²⁸Na in the d5/2–s1/2–d3/2 shell model with pairing and quadrupole forces, spin 2

²⁸Na is modelled as three protons and nine neutrons outside an inert ¹⁶O core, in the finite basis of the orbits 0d5/2, 1s1/2 and 0d3/2 at ε = 0, 0.9 and 5.1 MeV. They interact only through isovector pairing of time-reversed states, with G = 0.8 MeV (so that a J = 0 pair in one orbit gains (j + ½)G), and the force −0.4 MeV·(r₁r₂/b²)² P₂(cos θ₁₂) between distinct nucleons, for oscillator orbitals of length b. Bound E, the lowest of the 1,084 levels with spin I = 2.

Bounds are rounded outwards (lower ones down, upper ones up). Gaps come from the printed numbers, and each set of other percentages is rounded to sum to 100%, counting any unlisted rest.

Diagonal elements of the interaction V, in MeV:
d5/2–d5/2, J = 0…5: −3.52, −0.74, −0.11, 0.46, 0.56, −0.40
d5/2–s1/2, J = 2, 3: 0.16, −0.80 (T = 0) and −0.16, 0.80 (T = 1)
d5/2–d3/2, J = 1…4: −0.87, 0.30, 0.43, −0.40 (T = 0) and −0.70, −0.08, 0.80, −0.16 (T = 1)
s1/2–s1/2, J = 0, 1: −0.80, 0
s1/2–d3/2, J = 1, 2: −0.80, −0.16 (T = 0) and 0.80, 0.16 (T = 1)
d3/2–d3/2, J = 0…3: −2.58, −0.20, 0.59, −0.20
Between J = 0 pairs in d5/2, s1/2, d3/2, V ≈ [−3.52, −2.77, −2.30; −2.77, −0.80, −2.26; −2.30, −2.26, −2.58].

Average over all determinants of protons (d5/2)³, neutrons (d5/2)⁶ (s1/2)² (d3/2)¹. Pair counts times means of the unrounded V, isospin 0 then 1, are 10.5·(−0.160) + 25.5·0.064 for d5/2–d5/2, 3·(−0.400) + 15·0.400 for d5/2–s1/2, 1.5·(−0.070) + 7.5·0.070 for d5/2–d3/2, 1·(−0.800) for s1/2–s1/2 and 2·0.400 for s1/2–d3/2. With Σε = 6.9, this centroid, taken without regard to spin, is 12.07.

H is the sum over 66 pairs of V + (ε₁ + ε₂)/11, whose lowest eigenvalues, with their (J, T), are at least −7.054 (0, 1), −2.342 (1, 0), −1.736 (3, 0) and −1.586 (2, 1). So E ≥ 66·(−7.054) ≥ −465.57. By Yang's bound one pair state holds at most 12·14/(2·24) = 7/2 pairs, so filling the multiplets gives E ≥ (21/2)·(−7.054) + (21/2)·(−2.342) + (49/2)·(−1.736) + (41/2)·(−1.586) ≥ −173.71.

Minimizing ⟨H⟩ over two-body density matrices that obey necessary conditions gives a lower bound. Coupled to good angular momentum, the matrix has 63 entries, with ⟨I²⟩ = 6 (which fixes the spin only on average) and ⟨T²⟩ ≥ 12. D, Q and G require ⟨O†O⟩ ≥ 0 for O = aa, a†a† and a†a, and T1 and T2 require ⟨O†O + OO†⟩ ≥ 0 for a†a†a† and a†a†a, in blocks labelled by the rank and isospin of O. Where a row's optimum clearly violates a block not yet imposed, one is named. The last row gives up isospin averaging, to fix exactly Z = 3 valence protons.
conditions | blocks, largest size | E ≥ | gap | violated eigenvalue | time
D | 10, 5 | −277.83 | 3850% | G(1, 0): −10 | 30 ms
DQ | 20, 5 | −264.69 | 3671% | G(1, 0): −5.0 | 40 ms
DG | 22, 8 | −22.30 | 368% | Q(1, 0): −0.062 | 50 ms
DQG | 32, 8 | −21.63 | 359% | T1(1/2, 1/2): −0.39 | 70 ms
+T1 | 45, 22 | −10.49 | 207% | T2(1/2, 1/2): −0.11 | 0.1 s
+T2 | 60, 66 | −5.50 | 139% | – | 0.6 s
+sharp Z | 64, 130 | −2.00 | 92% | – | 11 s
From above, diagonalization (5,052 states, 0.8 s) gives 4.73. So −2.00 ≤ E ≤ 4.73 MeV, with the lower bound from the +sharp Z row, whose own certificate isn't printed. Gaps to that upper bound are shares of 7.34 MeV, the trial state's gain below the centroid.

In the trial state, the DQG certificate's squares make up its gap of 26.36 MeV (G 69%, D 17%, Q 14%). Of its 12 G blocks, these matter most. Listed, from unrounded values, are the lowest eigenvalue at the DQ optimum, the MeV lost if the block is dropped, its squares' value in the trial state, and the main transitions in its leading square (where that is well determined).
block | eigenvalue | loss | value | transitions
(1, 0) | −5.00 | 15 | 2.18 | 71% d3/2→d5/2, 16% d5/2→d5/2, 7% d3/2→d3/2
(3, 0) | −3.54 | 10 | 3.92 | 34% d5/2→d5/2, 23% d5/2→s1/2, 22% s1/2→d5/2
(2, 0) | −4.21 | 7.5 | 2.86 | 59% d3/2→d5/2, 18% d5/2→d5/2, 6% s1/2→d3/2
(5, 0) | −1.42 | 1.8 | 1.10 | 100% d5/2→d5/2
(1, 1) | −1.99 | 1.6 | 4.18 | 34% s1/2→s1/2, 21% d5/2→d3/2, 21% d3/2→d5/2
(4, 0) | −2.30 | 1.5 | 1.81 | 50% d5/2→d3/2, 50% d3/2→d5/2
(0, 0) | 3.56 | 1.4 | 2.17 | –

The orbits' occupations (uncertified), and the number of pairs in the fullest J = 0 isotriplet:
optimum | d5/2 | s1/2 | d3/2 | pairs
DQ | 6.00 | 2.00 | 4.00 | 38.70
DQG | 6.00 | 2.00 | 4.00 | 3.48
+T1 | 7.38 | 1.96 | 2.67 | 3.29
+T2 | 7.59 | 2.16 | 2.25 | 2.72
diagonalization | 8.07 | 2.06 | 1.87 | 1.89

The lowest level of each of these spins, with the same H, has these two lower bounds and upper bound:
I | DQG | +T2, proton number fixed exactly | E ≤
0 | −22.18 | −3.06 | 5.27
1 | −22.00 | −2.72 | 4.43
2 | −21.63 | −2.00 | 4.73
3 | −21.08 | −0.87 | 5.10
4 | −20.34 | 0.70 | 5.15
5 | −19.38 | 2.79 | 7.58
6 | −18.17 | 5.49 | 10.16
These figures can't order I = 0, 2, 3, 4 or 5 against I = 1. Above the I = 1 level, I = 6 lies at 1.06 to 12.88 MeV.